Ground-state bootstrap of a double well coupled to two harmonic modes

On the whole of ℝ³, with ħ = 1, H = ½(p_x² + p_y² + p_z²) + V and
  V = 0.5(x² − 1)² + 0.25x + (y − x)² + (z − x)².
Bound the ground energy E₀ on both sides.

Bounds, including derived ones, are rounded outwards (lower ones down, upper ones up). Widths, growth factors and percentages come from the printed numbers, and keep two significant digits.

Expanded, V = 0.5x⁴ + x² − 2xy − 2xz + y² + z² + 0.25x + 0.5. The ground state is invariant under (y, z) → (z, y). The partial derivatives of V are
  V_x = 2x³ + 2x − 2y − 2z + 0.25
  V_y = −2x + 2y
  V_z = −2x + 2z
Stationarity, ⟨[H, O]⟩ = 0, gives
  O = xp_x: ⟨p_x²⟩ = 2⟨x⁴⟩ + 2⟨x²⟩ − 2⟨xy⟩ − 2⟨xz⟩ + 0.25⟨x⟩
  O = yp_y: ⟨p_y²⟩ = −2⟨xy⟩ + 2⟨y²⟩
  O = p_x: 2⟨x³⟩ + 2⟨x⟩ − 2⟨y⟩ − 2⟨z⟩ + 0.25 = 0
  O = p_y: −2⟨x⟩ + 2⟨y⟩ = 0
  O = xp_y − yp_x: −2⟨x³y⟩ − 2⟨x²⟩ + 2⟨y²⟩ + 2⟨yz⟩ − 0.25⟨y⟩ = 0
So E₀ = ⟨ε⟩, with ε = 1.5x⁴ + 2x² − 4xy − 4xz + 2y² + 2z² + 0.375x + 0.5.

Every state has ⟨O†O⟩ ≥ 0, and the ground state also has ⟨O†[H, O]⟩ ≥ 0, as O cannot lower its energy. For O = ∂_x + W, with a polynomial W, these are ⟨P⟩ ≥ 0 and ⟨N⟩ ≥ 0, where
  P = xV_x + W² − W_x, N = ½V_xx − 2WV_x + 0.5|∇W|², and likewise in the other variables.

From below:
  O = ∂_x + 0.27 + 1.7x − 0.76y − 0.76z − 0.25x²: P₁ = 2.0625x⁴ − 0.85x³ + 0.38x²y + 0.38x²z + 4.755x² − 4.584xy − 4.584xz + 0.5776y² + 1.1552yz + 0.5776z² + 1.668x − 0.4104y − 0.4104z − 1.6271
  O = ∂_y + 0.22 − 0.78x + 1.2y − 0.24z − 0.2x²: P₂ = 0.04x⁴ + 0.312x³ − 0.48x²y + 0.096x²z + 0.5204x² − 3.872xy + 0.3744xz + 3.44y² − 0.576yz + 0.0576z² − 0.3432x + 0.528y − 0.1056z − 1.1516
  O = ∂_z + 0.22 − 0.78x − 0.24y + 1.2z − 0.2x²: P₃ = 0.04x⁴ + 0.312x³ + 0.096x²y − 0.48x²z + 0.5204x² + 0.3744xy − 3.872xz + 0.0576y² − 0.576yz + 3.44z² − 0.3432x − 0.1056y + 0.528z − 1.1516
  ε − 0.501P₁ − 0.486P₂ − 0.486P₃ + 0.015V_x + 0.017V_y + 0.017V_z = 0.4278075x⁴ + 0.152586x³ − 0.003756x²y − 0.003756x²z − 0.8880838x² − 0.0035824xy − 0.0035824xz + 0.0107888y² − 0.0188832yz + 0.0107888z² − 0.1650776x + 0.004324y + 0.004324z + 2.4382823
This equals 1.95 + vᵀGv, where the positive pivots of G's Gaussian elimination show that it is a sum of squares:
  v = (z, y, x², x, 1), G = [0.0107888, −0.0094416, −0.001878, −0.0017912, 0.002162; −0.0094416, 0.0107888, −0.001878, −0.0017912, 0.002162; −0.001878, −0.001878, 0.4278075, 0.076293, −0.454; −0.0017912, −0.0017912, 0.076293, 0.0199162, −0.0825388; 0.002162, 0.002162, −0.454, −0.0825388, 0.4882823], pivots ≈ 0.011, 0.0025, 0.42, 0.0031, 0.0060
Hence E₀ ≥ 1.95.

Give weight 1 to x and weight 2 to y, z and each momentum. Both conditions, for all O up to a total weight, and stationarity, for products of two such O, form a semidefinite program in the moments. Its least and greatest ⟨H⟩ bound E₀, and its duals are checked exactly. The width between the bounds is relative to the zero-point energy, E₀ − min V ≈ 2.56.

constraints | free moments | lower | upper | width | seconds
⟨V⟩ with position moments only | 9 | −0.2574 | none | — | 0.02
weight 2, without ⟨O†[H, O]⟩ ≥ 0 | 7 | 1.97 | none | — | 0.02
weight 2 (8 operators) | 8 | 1.97 | 2.57 | 0.23 | 0.04
weight 3 (14 operators) | 20 | 2.275 | 2.43 | 0.061 | 0.07
weight 4 (35 operators) | 40 | 2.29849 | 2.3001 | 6.3×10⁻⁴ | 0.4
weight 5 (56 operators) | 84 | 2.2986516 | 2.298697 | 1.8×10⁻⁵ | 2
weight 6 (112 operators) | 133 | 2.29865768 | 2.29865772 | 1.6×10⁻⁸ | 19

Trial states give E₀ ≤ 2.54 (Hartree product) and E₀ ≤ 2.29865770 (24 oscillator states a variable). The bootstrap's upper bound passes the first at weight 3.

With constraints left out at weight 4, each bound's distance from the opposite end of the best interval, [2.29865768, 2.29865770], grows by the factor in brackets:

restriction | lower | upper
momenta appear in no product | 2.265 (×200) | 2.55 (×170)
no product of two momenta | 2.2967 (×12) | 2.326 (×19)
⟨O†O⟩ only without momenta | 1.71 (×3500) | 2.42 (×84)
⟨O†O⟩ only to weight 3 | 2.2967 (×12) | 2.354 (×38)
no O of weight 4 acts on x | 2.279 (×120) | 2.397 (×68)

The same constraints bound other means. The further columns are uncertified.

mean of | certified at weight 4 | a loose optimum at weight 2, without ⟨O†[H, O]⟩ ≥ 0 | Hartree product state
x | [−0.4995, −0.4928] | −0.059 | −0.76
y | [−0.4995, −0.4928] | −0.059 | −0.76
x² | [0.6642, 0.6668] | 1.04 | 0.78
y² | [0.8181, 0.8213] | 1.15 | 0.94
xy | [0.5059, 0.5088] | 0.85 | 0.58
yz | [0.4646, 0.4677] | 0.79 | 0.58
x⁴ | [0.9538, 0.9586] | 1.10 | 1.11
p_x² | [1.0888, 1.0913] | 0.86 | 1.27

The variance of x is at least 0.414, so the dipole sum rule makes its polarizability at least 4 × 0.414² ≥ 0.685. A Gaussian with variances 0.19, 0.35 and 0.35, centred at (−0.76, −0.76, −0.76), gives E₀ ≤ 2.545, above the best upper bound by 9.6% of the zero-point energy. The harmonic approximation min V + ½Σω, with min V ≈ −0.257 and ω ≈ 0.98, 1.41, 3.12, gives 2.498, which is provably too high.